Intermediate Hamiltonians for the tanh-regularized Coulomb potential in two dimensions

In the continuum in two dimensions, H = −½∇² + V(r) in atomic units, with V(r) = −tanh(0.1r)/r. Bound the lowest level E with |m| = 1 and with |m| = 2, by splitting off a solvable Coulomb Hamiltonian H₀ and projecting the rest on N functions. Errors, in brackets, are relative to the binding energy.

Bounds are rounded outwards (lower ones down, upper ones up), and the Sturmians' κ and Z in the safe direction. Errors come from the printed numbers.

Write H = H₀ + W with W > 0. By Cauchy–Schwarz, W ≥ Σ|i⟩(B⁻¹)ᵢⱼ⟨j| for any N functions, where Bᵢⱼ = ⟨i|1/W|j⟩. Bazley takes H₀'s lowest eigenstates, so the levels are bounded below by those of an N×N matrix, but capped at the first level of H₀ that is left out. Ritz's upper bound uses ⟨i|W|j⟩ in place of B⁻¹. Integrals and eigenvalues are enclosed in interval arithmetic, and errors are measured from the middle of a validated node count's interval. The tables give that matrix's lowest eigenvalue, the cap, and the resulting bounds.

For |m| = 1, −0.058996445 < E < −0.058996444, and the next level is between −0.03555 and −0.03554. The base potential −1.05/r leaves W = 1.05/r − tanh(0.1r)/r. H₀'s levels begin −0.245, −0.0882 and −0.045, and its first two reduced radial functions are r^(3/2) e^(−7r/10) and (1 − 7r/25)r^(3/2) e^(−21r/50). In the first, ⟨1/W⟩ ≈ 4.166383, whose inverse 0.240016 replaces ⟨W⟩ ≈ 0.393146. For N = 2, with normalized functions, B ≈ [[4.16638, −2.95805], [−2.95805, 32.2482]] and B⁻¹ ≈ [[0.256736, 0.0235498], [0.0235498, 0.0331697]].
N | matrix's lowest | cap | lower | Ritz | lower, next level
1 | −0.00498 | −0.0882 | −0.0882 (50%) | 0.149 (353%) | −0.0882 (148%)
2 | −0.062501 | −0.045 | −0.0626 (6.1%) | −0.0552 (6.4%) | −0.0450 (27%)
3 | −0.06052 | −49/1800 | −0.0606 (2.7%) | −0.05855 (0.76%) | −0.0388 (9.2%)
4 | −0.06004 | −441/24200 | −0.0601 (1.9%) | −0.05876 (0.40%) | −0.0377 (6.1%)
6 | −0.059751 | −0.0098 | −0.05976 (1.3%) | −0.05884 (0.27%) | −0.0371 (4.4%)
The cap sets the lower bound on E at N = 1.

The deeper base −2.5/r, tuned for N = 6, has the levels −25/18, −0.5 and −25/98. In its lowest state, ⟨1/W⟩ ≈ 0.510634, whose inverse 1.95835 replaces ⟨W⟩ ≈ 2.67837. For N = 2, with normalized functions, B ≈ [[0.510634, −0.206225], [−0.206225, 1.70930]] and B⁻¹ ≈ [[2.05866, 0.248375], [0.248375, 0.615001]].
N | matrix's lowest | cap | lower | Ritz | lower, next level
1 | 0.5695 | −0.5 | −0.500 (748%) | 1.29 (2290%) | −0.500 (1310%)
2 | 0.02005 | −25/98 | −0.256 (334%) | 0.057 (197%) | −0.256 (620%)
3 | −0.04918 | −25/162 | −0.1544 (162%) | −0.0432 (27%) | −0.155 (336%)
4 | −0.058652 | −25/242 | −0.1034 (75%) | −0.05823 (1.3%) | −0.1034 (191%)
6 | −0.0590066 | −1/18 | −0.059007 (0.018%) | −0.0589868 (0.016%) | −0.0556 (56%)
The cap sets the lower bound on E at N = 1, 2, 3 and 4.

Bound Coulomb states are not complete, but the Sturmians Sₙ, which are r^(3/2) e^(−κr) times Laguerre polynomials orthonormal in the weight 1/r, are. With a base −Z/r, they make H₀ + ½κ² diagonal, with entries κ(n + 1.5) − Z for n = 0, 1, …. Projecting W on Sₙ/r then proves E ≥ −½κ² if that diagonal plus B⁻¹ is positive, and no omitted entry is negative. Any Z ≥ 1 keeps W positive, and Z is taken about as large as the omitted entries allow. The Ritz column uses its own κ, at which −½κ² is its result. For N = 1, κ = 0.42 and Z = 1.05 give the entries −0.42 and 0, and B⁻¹ ≈ 0.670315 lifts the first to 0.25. For N = 2, κ = 0.343555 and Z = 1.2 give the entries −0.6846675, −0.3411125 and 0.0024425. Then B ≈ [[1.31788547, −0.388594930], [−0.388594930, 1.87318957]], and the sum [[0.12356281, 0.16766814], [0.16766814, 0.22751921]] has determinant 3.1×10⁻⁷.
N | κ | Z | lower | Sturmian Ritz | time
1 | 0.42 | 1.05 | −0.0882 (50%) | −0.0429 (27%) | 60 ms
2 | 0.343555 | 1.2 | −0.059016 (0.033%) | −0.0571 (3.2%) | 0.2 s
3 | 0.343509 | 1.54 | −0.0589993 (0.0048%) | −0.0589882 (0.014%) | 0.3 s
4 | 0.34350159 | 1.88 | −0.05899668 (0.00040%) | −0.0589899 (0.011%) | 0.5 s
From below, three Sturmians beat the best result with six bound states.

For |m| = 2, −0.043656061 < E < −0.043656060, and the next level is between −0.0270094 and −0.0270093. With the base −1.05/r, H₀'s levels begin −0.0882, −0.045 and −49/1800, and its first two reduced radial functions are r^(5/2) e^(−21r/50) and (1 − 3r/25)r^(5/2) e^(−3r/10). In the first, ⟨1/W⟩ ≈ 21.60095, whose inverse 0.0462943 replaces ⟨W⟩ ≈ 0.0910165. For N = 2, with normalized functions, B ≈ [[21.600950, −22.546265], [−22.546265, 153.57167]] and B⁻¹ ≈ [[0.05467208, 0.008026553], [0.008026553, 0.007690017]].
N | matrix's lowest | cap | lower | Ritz | lower, next level
1 | −0.04191 | −0.045 | −0.0450 (3.1%) | 0.0029 (107%) | −0.0450 (67%)
2 | −0.04366526 | −49/1800 | −0.0436653 (0.021%) | −0.0436477 (0.019%) | −0.02723 (0.82%)
3 | −0.04366523 | −441/24200 | −0.0436653 (0.021%) | −0.0436477 (0.019%) | −0.02721 (0.74%)
4 | −0.04366523 | −441/33800 | −0.0436653 (0.021%) | −0.0436478 (0.019%) | −0.02714 (0.48%)
6 | −0.04366523 | −441/57800 | −0.0436653 (0.021%) | −0.0436479 (0.019%) | −0.027091 (0.30%)
The cap sets the lower bound on E at N = 1.

The deeper base −2.5/r, tuned for N = 6, has the levels −0.5, −25/98 and −25/162. In its lowest state, ⟨1/W⟩ ≈ 1.38696, whose inverse 0.721001 replaces ⟨W⟩ ≈ 0.903272. For N = 2, with normalized functions, B ≈ [[1.38696, −0.556028], [−0.556028, 3.53055]] and B⁻¹ ≈ [[0.769591, 0.121203], [0.121203, 0.302330]].
N | matrix's lowest | cap | lower | Ritz | lower, next level
1 | 0.2210 | −25/98 | −0.256 (486%) | 0.404 (1030%) | −0.256 (848%)
2 | −0.00606 | −25/162 | −0.155 (255%) | 0.0133 (130%) | −0.155 (474%)
3 | −0.03978 | −25/242 | −0.1034 (137%) | −0.0371 (15%) | −0.1034 (283%)
4 | −0.0435795 | −25/338 | −0.0740 (70%) | −0.04349 (0.38%) | −0.0740 (174%)
6 | −0.043656227 | −25/578 | −0.04365623 (0.00039%) | −0.04365571 (0.00080%) | −0.0433 (60%)
The cap sets the lower bound on E at N = 1, 2, 3 and 4.

With Sturmians, the entries are κ(n + 2.5) − Z. For N = 1, κ = 0.3 and Z = 1.05 give the entries −0.3 and 0, and B⁻¹ ≈ 0.318728 lifts the first to 0.019. For N = 2, κ = 0.295556 and Z = 1.32 give the entries −0.58111, −0.285554 and 0.010002. Then B ≈ [[1.5927261, −0.44554503], [−0.44554503, 1.9524735]], and the sum [[0.08955613, 0.1530428], [0.1530428, 0.2615405]] has determinant 4.6×10⁻⁷.
N | κ | Z | lower | Sturmian Ritz | time
1 | 0.3 | 1.05 | −0.0450 (3.1%) | −0.0364 (17%) | 60 ms
2 | 0.295556 | 1.32 | −0.043677 (0.048%) | −0.04339 (0.61%) | 0.2 s
3 | 0.2954883 | 1.62 | −0.04365667 (0.0014%) | −0.043629 (0.062%) | 0.3 s
4 | 0.29548662 | 1.92 | −0.04365618 (0.00027%) | −0.04365542 (0.0015%) | 0.5 s
From below, four Sturmians beat the best result with six bound states.